How much frustration a ferromagnet on the square-kagome lattice with centred octagons survives, J = (−1, J₂, −1, −1)

Spins 1/2 sit on the infinite square-kagome lattice with centred octagons. Its 2D cell has seven sites (A, B1, B2, C1 to C4), and C2(0,1) is C2 shifted by (0,1) cells. Each cell's 20 bonds form four symmetry classes:
class 1, J₁ = −1: B1–C1, B1–C2, B1–C3, B1–C4, B2–C1, B2–C2(0,1), B2–C3(1,0), B2–C4(1,1) (making a connected net)
class 2, J₂ > 0: C1–C2(0,1), C1–C3, C2–C4, C3–C4(0,1) (making squares)
class 3, J₃ = −1: A–B1, A–B1(1,0), A–B2, A–B2(0,−1) (spokes, making a connected net)
class 4, J₄ = −1: A–C1, A–C2, A–C3(1,0), A–C4(1,0) (spokes, making four-arm stars)
H = Σ J Sᵢ·Sⱼ counts each bond once, with ħ = 1. Bound J₂*, the largest J₂ at which the fully polarized state is a ground state.

Bounds are rounded outwards (lower ones down, upper ones up), and a tiny safety margin can shift even round values. Gaps come from the printed bounds.

Let p₁, p₂, p₃, p₄ average the singlet projector Π = 1/4 − S·S by class. A cell's energy exceeds the polarized state's by 8p₁ − 4J₂p₂ + 4p₃ + 4p₄. Three spins obey aΠ₁₂ + bΠ₂₃ ≥ Π₁₃/(1/a + 1/b) for a, b > 0, like conductances in series. The path C1–B2–C2(0,1) spans a class-2 bond. Sharing each ferromagnetic coupling among that path's symmetry copies gives 1 to each of its two class-1 bonds. So J₂* ≥ 1/(2 × 1) = 1/2.

To test a magnon, tilt the spins by small angles proportional to u = −1, 0, 0, −2, −2, 2, 2 on A, B1, B2, C1, C2, C3, C4, changing sign with each step along the first or second axis. A bond's Π is then proportional to (Δu)², and by class Σ(Δu)² is 8 × 2² = 32, 4 × 4² = 64, 4 × 1² = 4 and 4 × 1² = 4. So J₂* ≤ (32 + 4 + 4)/64 = 5/8 = 0.625.

A search for compact bound states of two, three or four magnons found none that beats one magnon.

Spread the coefficients of 8p₁ − 4J₂p₂ + 4p₃ + 4p₄ over a cluster to make an operator W, perhaps with added terms whose weights cancel over equivalent places. If W ≥ 0, then summing its symmetry copies shows that no state lies below the polarized one, so J₂* ≥ J₂. Here is one of 12 clusters tried with tuned weights, the best trade-off of bound and simplicity in its size range:
I, B1 with three of its six neighbours: B1, C1, C3, A(−1,0)
The table has the best J₂ at which a search by Newton's method certified each, to 0.001, with the number of free weights in brackets.
cluster | sites | equal weights | tuned weights | added pair terms | added four-site terms | gap relative to 0.625 | seconds
I | 4 | 0.599 | 0.624 (1) | none free | none free | 0.16% | <0.1

At J₂ = 0.62, number the sites of I from 1 to 4 and share out these weights evenly:
Π, class 1, total 8: 5 over 1–2; 3 over 1–3
Π, class 2, total −2.48: −2.48 over 2–3
Π, class 3, total 4: 4 over 1–4
Π, class 4, total 4: 4 over 3–4
Interval Cholesky factorization proves W ≥ 0.018 outside the polarized multiplet, where it vanishes, so J₂* ≥ 0.62. The table's 0.624 comes from a separate certificate at that J₂, with the weights tuned to seven decimals.

The best lower bound is the table's entry for I with tuned weights, whose certificate isn't printed. So 0.624 ≤ J₂* ≤ 0.625. The two sides are only 0.001 apart.